A one-dimensional cluster ABCD with contact forces

The real line holds one particle A of mass 5, one particle B of mass 1, one particle C of mass 1 and one particle D of mass 1. H = Σpᵢ²/2mᵢ + Σgᵢⱼδ(xᵢ − xⱼ) over six pairs (ħ = 1), where g(AB) = −1, g(AC) = −2, g(AD) = −2, g(BC) = −2, g(BD) = 0 and g(CD) = −1. Is ABCD stable, and where is the bottom E of its spectrum?

Decimal bounds, including those on the margin of stability, are rounded outwards (lower ones down, upper ones up). Percentages come from the printed bounds.

A pair of reduced mass μ has the cusp exp(−κ|x|), with κ = −μg: κ(AB) = 1 × 5/6 = 5/6, κ(AC) = 2 × 5/6 = 5/3, κ(AD) = 2 × 5/6 = 5/3, κ(BC) = 2 × 1/2 = 1, κ(BD) = 0 × 1/2 = 0 and κ(CD) = 1 × 1/2 = 1/2. So AB is bound at −½ × 5/6 × 1 = −5/12, AC is bound at −½ × 5/3 × 2 = −5/3, AD is bound at −½ × 5/3 × 2 = −5/3, BC is bound at −½ × 1 × 2 = −1 and CD is bound at −½ × 1/2 × 1 = −1/4.

Hall–Post: the internal kinetic energy is the sum of the pairs' relative ones with weights (mᵢ + mⱼ)/8, and each weight divides that pair's energy. That gives E ≥ −(5/12)/(3/4) − (5/3)/(3/4) − (5/3)/(3/4) − 1/(1/4) − (1/4)/(1/4) = −10.

Barta: E is at least the least Hψ/ψ of any positive ψ. The product ψ of the six cusps cancels every δ, and decays in each gap at the rate a = Σκ of the pairs spanning it. With vᵢ = −∂ᵢ ln ψ/mᵢ, the twelve orderings up to reflection have
ordering | a | v | Hψ/ψ = −Σ½mv² | probability
ABCD | 25/6, 13/3, 13/6 | −5/6, −1/6, 13/6, 13/6 | −58/9 | 0.0530
ABDC | 25/6, 13/3, 19/6 | −5/6, −1/6, 7/6, 19/6 | −67/9 | 0.0363
ACBD | 25/6, 4, 13/6 | −5/6, 1/6, 11/6, 13/6 | −52/9 | 0.0574
ACDB | 25/6, 4, 11/6 | −5/6, 1/6, 13/6, 11/6 | −52/9 | 0.0679
ADBC | 25/6, 3, 19/6 | −5/6, 7/6, −1/6, 19/6 | −67/9 | 0.0524
ADCB | 25/6, 3, 11/6 | −5/6, 7/6, 7/6, 11/6 | −43/9 | 0.0905
BACD | 11/6, 13/3, 13/6 | −11/6, −1/2, 13/6, 13/6 | −7 | 0.1205
BADC | 11/6, 13/3, 19/6 | −11/6, −1/2, 7/6, 19/6 | −8 | 0.0824
BCAD | 11/6, 3, 13/6 | −11/6, −7/6, 1/6, 13/6 | −43/9 | 0.1740
BDAC | 11/6, 4, 19/6 | −11/6, −13/6, 1/6, 19/6 | −82/9 | 0.0893
CABD | 19/6, 4, 13/6 | −19/6, −1/6, 11/6, 13/6 | −82/9 | 0.0756
CBAD | 19/6, 3, 13/6 | −19/6, 1/6, 1/6, 13/6 | −67/9 | 0.1007
The least value, in BDAC and CABD, proves E ≥ −82/9 ≥ −9.1112. The probabilities go as 1/Πa, and averaging with their unrounded values gives E ≤ −6.7442.

The v need not be a gradient. Squaring ∂ᵢ + mᵢvᵢ proves E ≥ −max Σ½mv² whenever the separation speeds of two neighbours, before and after their exchange, add up to at least −2g: 2 for AB, 4 for AC, 4 for AD, 4 for BC, 0 for BD and 2 for CD. The optimum rounds to this, with v reversed and negated in mirror images.
ordering | v | Σ½mv²
ABCD | −0.85, −0.24, 2.19, 2.31 | 6.90115
ABDC | −0.83, −0.02, 1.13, 3.01 | 6.89095
ACBD | −0.95, 0.47, 2.04, 2.21 | 6.88955
ACDB | −0.96, 0.63, 2.17, 2 | 6.8569
ADBC | −0.84, 1.21, 0.06, 2.96 | 6.87865
ADCB | −0.97, 0.94, 1.4, 2.5 | 6.89905
BACD | −1.87, −0.48, 1.89, 2.35 | 6.87175
BADC | −1.68, −0.49, 1.3, 2.84 | 6.88925
BCAD | −2.44, −1.35, 0.28, 2.37 | 6.8925
BDAC | −1.64, −2, 0.21, 2.62 | 6.88725
CABD | −2.73, −0.15, 1.57, 1.93 | 6.8776
CBAD | −3, −0.09, 0.19, 2.14 | 6.8841
In BCAD, for instance, BC has 1.09 + 2.91 = 4 with CBAD, CA has 1.63 + 2.37 = 4 with BACD and AD has 2.09 + 1.91 = 4 with BCDA. Hence E ≥ −6.90115.

For an upper bound, let the rate in a gap depend freely on the two groups that it separates: a = 4.4 for A–BCD, 2 for B–ACD, 2.9 for C–ABD, 2.2 for D–ABC, 4.3 for AB–CD, 4 for AC–BD and 3.3 for AD–BC.
ordering | probability, rounded to sum to 1 | v | Σ½mv² | contacts Σga
ABCD | 0.0538 | −0.88, 0.1, 2.1, 2.2 | 6.566 | −4.4 − 8.6 − 2.2 = −15.2
ABDC | 0.0408 | −0.88, 0.1, 1.4, 2.9 | 7.126 | −4.4 − 2.9 = −7.3
ACBD | 0.0579 | −0.88, 0.4, 1.8, 2.2 | 6.056 | −8.8 − 8 = −16.8
ACDB | 0.0637 | −0.88, 0.4, 2, 2 | 6.016 | −8.8 − 4 = −12.8
ADBC | 0.0532 | −0.88, 1.1, 0.4, 2.9 | 6.826 | −8.8 − 5.8 = −14.6
ADCB | 0.0772 | −0.88, 1.1, 1.3, 2 | 5.386 | −8.8 − 3.3 − 4 = −16.1
BACD | 0.1184 | −2, −0.46, 2.1, 2.2 | 7.154 | −2 − 8.6 − 2.2 = −12.8
BADC | 0.0899 | −2, −0.46, 1.4, 2.9 | 7.714 | −2 − 8.6 − 2.9 = −13.5
BCAD | 0.1543 | −2, −1.3, 0.22, 2.2 | 5.386 | −4 − 6.6 − 4.4 = −15
BDAC | 0.0966 | −2, −2, 0.22, 2.9 | 8.326 | −8 − 5.8 = −13.8
CABD | 0.0878 | −2.9, −0.22, 1.8, 2.2 | 8.366 | −5.8 − 4 = −9.8
CBAD | 0.1064 | −2.9, −0.4, 0.22, 2.2 | 6.826 | −5.8 − 3.3 − 4.4 = −13.5
The unrounded entries give E ≤ −6.8030, and sums of 3, 8 and 24 such functions give −6.8153, −6.8312 and −6.8356 (1.0 s).

Against E ≤ −6.8356, relative gaps are 46% for Hall–Post, 33% for Barta and 0.72% for the unrounded v, whose bound is −6.8845 (30 ms). Uncertified, the optimum's multipliers (and the trial state) give probability 0.134 (0.147) to BCAD, 0.119 (0.119) to BACD and 0.109 (0.105) to CBAD, the trial state's three likeliest orderings, while ⟨δ⟩ is 1.45 (1.49) for AB, 2.13 (2.10) for AC, 1.92 (1.93) for AD, 1.45 (1.41) for BC, 0.95 (0.98) for BD and 1.32 (1.30) for CD.

The same bound on the fragments gives thresholds of at least −4.3849 for B + ACD, at least −4.0598 for D + ABC, −8/3 for AD + BC, at least −2.0928 for C + ABD, −5/3 for AC + BD, at least −1.3102 for A + BCD and −2/3 for AB + CD. So ABCD is stable, by at least 2.4507, or about 36% of |E|.